The Ising ferromagnet in a field on a three-dimensional net with coordination 2, 3, 4 and 5, from its Lee–Yang zeros

The infinite net has sites A, B, C and D in each cell (r₁,r₂,r₃). The bonds are A–A(1,0,0), A–B(0,−1,0), A–D, A–D(0,0,−1), B–C, C–C(1,0,0), C–D and their translates, where a bare letter means cell 0. Relative to all spins up, each bond of unlike spins has weight u = e^(−2βJ) = 3/5, and each down spin z = e^(−2βh) = 1/3. Bound p = lim (ln Z)/N per site.

Bounds are rounded outwards (lower ones down, upper ones up), and the table's gaps come from the printed numbers.

By Lee and Yang all zeros lie at z = e^(iθ), so p is the mean of g(x) = ½ ln(4/9 + (1/3)x) over x = 2 − 2cos θ in [0, 4], and g's derivatives alternate in sign. The cluster expansion p = Σ bₖzᵏ gives cₖ = ⟨cos kθ⟩ = −k bₖ, and then ⟨x⟩ = 2 − 2c₁, ⟨x²⟩ = 6 − 8c₁ + 2c₂, and so on.

A cell has one site of coordination 2, one site of coordination 3, one site of coordination 4 and one site of coordination 5, seven bonds, no triangles and no four-rings. Expanding the density of down spins on Weitz's tree of self-avoiding walks gives, per cell of four sites:
4b₁ = u² + u³ + u⁴ + u⁵, so c₁ = −612/3125
4b₂ = (1/2)u⁴ + 2u⁵ + (3/2)u⁶ − 2u⁷ − (5/2)u⁸ − (3/2)u¹⁰, so c₂ ≈ −0.09163
4b₃ = u⁵ + (10/3)u⁶ + u⁷ − 4u⁸ − (11/3)u⁹ − 7u¹⁰ − 4u¹¹ + (25/3)u¹² + 3u¹³ + (10/3)u¹⁵, so c₃ ≈ −0.09294
4b₄ = u⁶ + 4u⁷ + (17/4)u⁸ − u⁹ − 20u¹⁰ − 32u¹¹ + (31/4)u¹² + 38u¹³ + 10u¹⁴ + 8u¹⁵ + (63/4)u¹⁶ − 17u¹⁷ − 11u¹⁸ − (35/4)u²⁰, so c₄ ≈ −0.06114
4b₅ = 2u⁷ + 5u⁸ + 10u⁹ + (11/5)u¹⁰ − 52u¹¹ − 75u¹² + 14u¹³ + 79u¹⁴ + (506/5)u¹⁵ + 133u¹⁶ − 57u¹⁷ − 194u¹⁸ + 18u¹⁹ − (54/5)u²⁰ − 104u²¹ + 61u²² + 43u²³ + (126/5)u²⁵, so c₅ ≈ −0.04714
4b₆ = 2u⁸ + 7u⁹ + (47/2)u¹⁰ + 12u¹¹ − (268/3)u¹² − 180u¹³ − (271/2)u¹⁴ + (527/3)u¹⁵ + 743u¹⁶ + 498u¹⁷ − (1377/2)u¹⁸ − 607u¹⁹ + (23/2)u²⁰ − (1706/3)u²¹ − 23u²² + 809u²³ − (95/6)u²⁴ + 79u²⁵ + (841/2)u²⁶ − 225u²⁷ − 172u²⁸ − 77u³⁰, so c₆ ≈ −0.02725
The next cₖ are about −0.0239, −0.0123, −0.00815, 0.000187, 0.00460.

For k = 0, 1, …, the moments mₖ = ⟨xᵏ⟩ begin 1, 7474/3125, then about 7.38346, 24.9615, 88.1677, 319.498. The means of (4 − x)xᵏ begin 5026/3125, then about 2.18326, 4.57231, 11.6785, 33.1724. These means, and the rules and series below, use the unrounded cₖ.

A Gauss, Radau or Lobatto rule replaces the spectrum by a few weighted nodes with the same moments up to order K, fixing none, one or both ends of x's range as nodes. The others are the roots of a polynomial that is orthogonal under the weight which vanishes at those ends. The rule integrates a Hermite interpolant of g, whose remainder has one sign, so rules with a node at 0 give lower bounds and the others upper bounds.
K = 1: Lobatto gives 0.40208 g(0) + 0.5979 g(4) ≈ −0.16303 + 0.17201, so p ≥ 0.008.
   Gauss gives g(2.392), so p ≤ 0.109.
K = 2: Radau gives 0.22528 g(0) + 0.77472 g(3.0871) ≈ −0.0913 + 0.1502, so p ≥ 0.058.
   Radau gives 0.6086 g(1.357) + 0.3914 g(4) ≈ −0.033 + 0.113, so p ≤ 0.080.
K = 3: Lobatto gives 0.14146 g(0) + 0.547029 g(2.09426) + 0.31151 g(4) ≈ −0.05736 + 0.03644 + 0.08962, so p ≥ 0.0687.
   Gauss, from the roots of x² − 4.3904x + 3.1169, gives 0.4247 g(0.8906) + 0.57531 g(3.4998) ≈ −0.06356 + 0.13718, so p ≤ 0.0737.
K = 4: Radau, from the roots of x² − 5.12418x + 5.38225, gives 0.094816 g(0) + 0.41924 g(1.4749) + 0.48594 g(3.6493) ≈ −0.03844 − 0.01385 + 0.12327, so p ≥ 0.0709.
   Radau, from the roots of x² − 3.40154x + 1.77460, gives 0.3174 g(0.6434) + 0.437304 g(2.75813) + 0.24534 g(4) ≈ −0.06620 + 0.06785 + 0.07058, so p ≤ 0.0723.

Gaps are relative to the last row's midpoint, p ≈ 0.0718, and K = 9 is skipped.
K | p ≥ | p ≤ | gap/p
5 | 0.07154 | 0.07189 | 0.49%
6 | 0.071696 | 0.071789 | 0.13%
7 | 0.071737 | 0.071764 | 0.038%
8 | 0.0717488 | 0.0717563 | 0.010%
10 | 0.07175307 | 0.07175370 | 0.00088%
11 | 0.07175335 | 0.07175354 | 0.00026%
These rules and 11 exact moments took 4 s. The cluster expansion begins with about 0.06528 + 0.005090 + 0.001147 + 0.0001887 ≈ 0.07171. Over a range of z, K = 8 gives:
z | p ≥ | p ≤
1/10 | 0.020074 | 0.020075
1/4 | 0.052377 | 0.052378
1/3 | 0.071748 | 0.071757
1/2 | 0.11444 | 0.11468
3/4 | 0.1893 | 0.1955
9/10 | 0.232 | 0.259

The magnetization is M = ⟨(8/9)/(4/9 + (1/3)x)⟩. That function's derivatives have the opposite signs, so the K = 11 rules swap sides and give 0.8401932 ≤ M ≤ 0.8401976. Using only |cₖ| ≤ 1 beyond order 11 would leave a gap of 4.5×10⁻⁷ in p, 2.4 times the one in the row K = 11.